LiHe⁴⁺ at a bond length of 0.6 in a trap: finding a lower bound with a short, complete proof

An electron moves around two fixed nuclei on the z axis: A, of charge 3, at z = −0.3, and B, of charge 2, at z = 0.3. Its distances are a from A, b from B and r from the origin. A harmonic trap of frequency 10 is centred on the origin. E is the ground-state energy. In atomic units, without the constant Coulomb energy between A and B,
  H = −∇²/2 + V, with V = −3/a − 2/b + 50r².
A large variational calculation gives a computed E, which guides the searches but is not used in the proofs. The task is to prove a lower bound without a basis set, and to find an upper bound.

Use the prolate spheroidal coordinates λ = 5(a + b)/3 and μ = 5(a − b)/3, and let p = λ² − μ², so that λ ≥ 1, −1 ≤ μ ≤ 1 and V = 9(−1 + λ² + μ²)/2 − 50λ/(3p) + 10μ/(3p). The lowest state is unique and has no nodes, so it is a function of λ and μ. With Δ = ∇²,
  |∇λ|² = 100(λ² − 1)/(9p), |∇μ|² = 100(1 − μ²)/(9p), ∇λ·∇μ = 0, Δλ = 200λ/(9p), Δμ = −200μ/(9p).

The local energy of φ = exp(−S) is
  W = Hφ/φ = V + ΔS/2 − |∇S|²/2.
For any state ψ of this form, integration by parts gives ⟨ψ|H − W|ψ⟩ = ∫|∇ψ − ψ∇φ/φ|²/2 ≥ 0, so E ≥ inf W (Barta's inequality). Here S must be finite inside the region. It may have cusps, but no kink across a surface, which would add a delta function to W. To be checked by hand, the proof must be short, so allow at most 25 terms in the numerator of W minus a constant, as one fraction in λ and μ. Limits are for ε → 0⁺. Proved bounds are rounded outwards.

A beam search adds simple terms to S one at a time, within that limit, with constants sized from the variational calculation. At each step it keeps up to three forms of S, judged by their gap to the computed E and the length of the numerator, and in all it tries about 180. The steps below retrace the winning form, and show in hindsight that all but the last fall short of the final bound. Each new term is compared with others that are picked afterwards, from those that do clearly worse, or from the best few of those that are too long for the search.

Start with S = αλ + βμ, for which
  W = −50α²(λ² − 1)/(9p) − 50β²(1 − μ²)/(9p) + 9(−1 + λ² + μ²)/2 + 50(2α − 3)λ/(9p) + 10(3 − 10β)μ/(9p).
A search over simple configurations finds a few that bound inf W from above.
  At λ = 1.5, μ = −1 (on the axis, 0.15 from A), W is W₁ = −50α²/9 + 40α/3 + 80β/9 − 301/24.
  At λ = 1.25, μ = 1 (on the axis, 0.075 from B), W is W₂ = −50α²/9 + 2000α/81 − 1600β/81 − 6935/288.
So inf W ≤ 20W₁/29 + 9W₂/29 = −50α²/9 + 4400α/261 − 44885/2784, which is concave. Whatever the coefficients, that is at most −3.3.

Some candidates for a term γf, with all the coefficients optimized (computed):
  f | terms in the numerator | best γ | inf W
  λ² | 8 | 0.36 | −0.4
  1/(3 + λ − μ) | 44 | −4.4 | −3.9
  ln(3 + λ² − μ²) | 26 | 0.25 | −2.4
  ln(1 + λ²μ²) | 25 | −0.068 | −3.0
The winning form has f = λ², for which Δf = 200(3λ² − 1)/(9p), so that S = αλ + βμ + γλ² and
  W = 100γ(λ² − 1)/(9p) − 50β²(1 − μ²)/(9p) + 9(−1 + λ² + μ²)/2 + 50(2α − 3)λ/(9p) + 10(3 − 10β)μ/(9p) + 200γλ²/(9p) − 50(α + 2γλ)²(λ² − 1)/(9p).
A search over simple configurations finds a few that bound inf W from above.
  At λ = 1/ε + 1, μ = 0 (far away, in the midplane), ε²W tends to C₁ = 9/2 − 200γ²/9, which must not be negative.
  At λ = 1 + ε, μ = −1 (at A), εW tends to C₂ = 50α/9 + 50β/9 + 100γ/9 − 10, which must not be negative.
  At λ = 1, μ = 0 (between A and B, in the midplane), W is W₁ = −50β²/9 + 100α/9 + 200γ/9 − 50/3.
  At λ = 1.5, μ = 0 (in the midplane), W is W₂ = −250α²/81 − 500αγ/27 − 200β²/81 − 250γ²/9 + 200α/27 + 2300γ/81 − 395/72.
So inf W ≤ W₁/6 + 5W₂/6 + C₁/16 + C₂/3 = −625α²/243 − 1250αγ/81 − 725β²/243 − 1325γ²/54 + 800α/81 + 50β/27 + 7550γ/243 − 8987/864, which is concave. Whatever the coefficients, that is at most −0.25.

Some candidates for a term δf, with all the coefficients optimized (computed):
  f | terms in the numerator | best δ | inf W
  μ⁴ | 12 | −0.021 | −0.32
  μ/λ² | 17 | no gain (meaning under about 1% of what is left to gain)
  ln(λ² + μ²) | 27 | no gain
  1/λ | 12 | −0.048 | −0.36
  1/(1.5 + μ) | 29 | −0.020 | −0.36
  λμ² | 14 | no gain
Another candidate within the limit, μ⁶, does better at this step. But the winning form has f = μ⁴, for which Δf = 400(3μ² − 5μ⁴)/(9p), so that S = αλ + βμ + γλ² + δμ⁴ and
  W = 100γ(λ² − 1)/(9p) + 9(−1 + λ² + μ²)/2 + 50(2α − 3)λ/(9p) + 10(3 − 10β)μ/(9p) + 200γλ²/(9p) + 200δμ²(1 − μ²)/(3p) − 400δμ⁴/(9p) − 50(α + 2γλ)²(λ² − 1)/(9p) − 50(1 − μ²)(β + 4δμ³)²/(9p).
A search over simple configurations finds a few that bound inf W from above.
  At λ = 1, μ = −0.5 (between A and B, 0.15 from A), W is W₁ = −50β²/9 + 50βδ/9 − 25δ²/18 + 400α/27 + 200β/27 + 800γ/27 + 350δ/27 − 1679/72.
  At λ = 1.5, μ = 0 (in the midplane), W is W₂ = −250α²/81 − 500αγ/27 − 200β²/81 − 250γ²/9 + 200α/27 + 2300γ/81 − 395/72.
  At λ = 2, μ = −1 (on the axis, 0.30 from A), W is W₃ = −50α²/9 − 400αγ/9 − 800γ²/9 + 200α/27 + 100β/27 + 1100γ/27 − 400δ/27 + 52/9.
  At λ = 1, μ = 0 (between A and B, in the midplane), W is W₄ = −50β²/9 + 100α/9 + 200γ/9 − 50/3.
So inf W ≤ W₁/15 + 19W₂/30 + W₃/15 + 7W₄/30 = −565α²/243 − 1190αγ/81 − 785β²/243 + 10βδ/27 − 635γ²/27 − 5δ²/54 + 710α/81 + 20β/27 + 6770γ/243 − 10δ/81 − 18431/2160, which is concave. Whatever the coefficients, that is at most −0.18.

Some candidates for a term ηf, with all the coefficients optimized (computed):
  f | terms in the numerator | best η | inf W
  μ² | 12 | 0.062 | 0.02
  ln(3 + λ² − μ²) | 42 | −0.22 | −0.05
  ln(0.5 + μ²) | 22 | 0.034 | −0.04
  ln(3 − μ) | 23 | −1.0 | −0.04
  1/(3 + μ) | 33 | 1.1 | −0.07
The winning form has f = μ², for which Δf = 200(1 − 3μ²)/(9p), so that S = αλ + βμ + γλ² + δμ⁴ + ημ² and
  W = 100γ(λ² − 1)/(9p) + 100η(1 − μ²)/(9p) + 9(−1 + λ² + μ²)/2 + 50(2α − 3)λ/(9p) + 10(3 − 10β)μ/(9p) + 200γλ²/(9p) + 200δμ²(1 − μ²)/(3p) − 200ημ²/(9p) − 400δμ⁴/(9p) − 50(α + 2γλ)²(λ² − 1)/(9p) − 50(1 − μ²)(β + 2ημ + 4δμ³)²/(9p).

Some candidates for a term ζf, with all the coefficients optimized (computed):
  f | terms in the numerator | best ζ | inf W
  1/λ | 16 | −0.044 | 0.063
  ln(λ) | 14 | 0.10 | 0.067
  1/λ² | 17 | −0.014 | 0.059
  μ/λ² | 23 | no gain
  ln(0.3 + λ²μ²) | 40 | no gain
The winning form has f = ln(λ), for which Δf = 100(1/λ² + 1)/(9p), so that S = αλ + βμ + γλ² + δμ⁴ + ημ² + ζ ln(λ).
The optimum has α ≈ 0.589, β ≈ 0.281, γ ≈ 0.398, δ ≈ −0.0417, η ≈ 0.0637 and ζ ≈ 0.101. To leave room to round the coefficients, aim for E ≥ 0.06. No short proof of that is found, so settle for E ≥ 0.05.

Round the coefficients to fractions one at a time, optimizing the rest again. Repeat with larger denominators, and keep the shortest proof found. With S = 0.5925λ + 0.2825μ + 0.3975λ² − 0.04μ⁴ + 0.0625μ² + 0.1 ln(λ),
  p(V − 0.05) = −50λ/3 − 91λ²/20 + 9λ⁴/2 + 10μ/3 + 91μ²/20 − 9μ⁴/2
  pΔS/2 = 5/(9λ²) − 139/36 + 79λ/12 + 53λ²/4 + 25/36 − 113μ/36 − 19μ²/4 + 40μ⁴/9
  p|∇S|²/2 = 50(1/(10λ) + 237/400 + 159λ/200)²(λ² − 1)/9 + 50(1 − μ²)(113/400 + μ/8 − 4μ³/25)²/9
The variables separate, as p(W − 0.05) = F + G with
  F = 11/(18λ²) + 79/(120λ) − 10397/9600 − 13219λ/2400 + 3601λ²/384 − 4187λ³/800 + 791λ⁴/800
  G = 25/36 + 7μ/36 − μ²/5 − μ⁴/18 − 50(1 − μ²)(113/400 + μ/8 − 4μ³/25)²/9
Numerically, F is lowest near λ = 1.14, at −0.211, and G near μ = 0.22, at 0.225. As p > 0, it is enough to prove F ≥ −0.22 and G ≥ 0.22.
Clearing the denominators of F,
  N = 28800λ²(0.22 + F) = 17600 + 18960λ − 24855λ² − 158628λ³ + 270075λ⁴ − 150732λ⁵ + 28476λ⁶
Put λ = 1 + w, with w ≥ 0. Then
  N = 896 − 9138w + 39531w² − 16128w³ − 56445w⁴ + 20124w⁵ + 28476w⁶
Rounding each coefficient down gives N ≥ 4Q, where
  Q = 224 − 2285w + 9875w² − 4050w³ − 14125w⁴ + 5025w⁵ + 7100w⁶
    Its terms come closest to cancelling near w = 0.81, so try simple squares, including some that are small there, and choose among them by linear programming:
    = (1 − 6w + 5w²)²(1400 + 601w)/7 + 2w³(1 − w)²(2000 + 281w) + 1634w²(1 − 2w²)² + 24 + 204w/7 + 499w²/7 + 4w³/7 + 3w⁴/7 + 18w⁵/7 + 2w⁶
Clearing the denominators of G,
  M = 28800(G − 0.22) = 895 − 5700μ + 4509μ² + 25764μ³ + 7300μ⁴ − 14464μ⁵ − 10496μ⁶ + 4096μ⁸
Put μ = 1 − 2v, with 0 ≤ v ≤ 1. Then
  M = 11904 − 14564v − 247164v² + 561760v³ + 1028160v⁴ − 4861952v⁵ + 6668288v⁶ − 4194304v⁷ + 1048576v⁸
    = v(1 − v)²(12 − 44v + 35v²)²(778 + 2385v)/3 + (2 − 7v + 5v²)²(2817 + 7526v) + 698v⁵(5 − 6v²)² + 156(1 − v²)(2 − 5v)² + (1 − v)³(12 + 20v + 460v⁴ + 703v⁵ + 25134v⁶) + v²(1 − v²)²(12 + 15v + 2v² + 24v³)/6 + v² + v³/6 + 7v⁷/6 + 5v⁸/3 + 2v⁹
In the final forms, every term is a product of squares and of factors that are nonnegative in the allowed ranges, so W ≥ 0.05 everywhere, and E ≥ 0.05.

For an upper bound, try ψ = P exp(−S), with S = αλ and P a polynomial. With the parameters optimized (computed), a constant polynomial gives 0.6291. Add up to three more terms, one at a time, for as long as each closes at least 5% of the gap to the computed E and leaves the working short.
For the first of them, 11 candidates are tried. The best, and a few of those that do clearly worse, would give:
  λ³: 0.3679
  λ: 0.3901
  μ: 0.3875
  μ⁴: 0.6277
Keep λ³.
The other 10 are tried for the next term, and are listed in the same way:
  λμ²: 0.3661
  λμ: 0.1884
  λ²: 0.3660
Keep λμ.
The other nine are tried for the next term, and are listed in the same way:
  λμ²: 0.1884
  λ²: 0.1309
  λ: 0.1368
Keep λ².

Take S = 13λ/5 and P = 6 − 5λ³ − 6λμ + 19λ². By the variational principle E ≤ ⟨WP² + |∇P|²/2⟩/⟨P²⟩, where ⟨X⟩ is the mean of X with weight exp(−2S). Here
  W = V + ΔS/2 − |∇S|²/2 = 338/(9p) − 9/2 + 110λ/(9p) + 10μ/(3p) − 338λ²/(9p) + 9λ²/2 + 9μ²/2
  P² = 36 + 228λ² − 72λμ − 60λ³ + 361λ⁴ − 228λ³μ + 36λ²μ² − 190λ⁵ + 60λ⁴μ + 25λ⁶
  |∇P|²/2 = −50(1408λ² − 456λμ + 36μ² − 1140λ³ + 180λ²μ − 1219λ⁴ + 456λ³μ + 1140λ⁵ − 180λ⁴μ − 225λ⁶)/(9p)
The volume element is proportional to λ² − μ², with μ from −1 to 1 and λ from 1 to ∞. Every integrand is then a polynomial times exp(−kλ), and the integrals Aₙ of λⁿ exp(−kλ) obey Aₙ = A₀ + nAₙ₋₁/k.
With the exact means, ⟨P²⟩ ≈ 754.08 and ⟨WP² + |∇P|²/2⟩ ≈ 98.867, which proves E ≤ 0.1312.

Together, 0.05 ≤ E ≤ 0.1312, a window of 0.0812.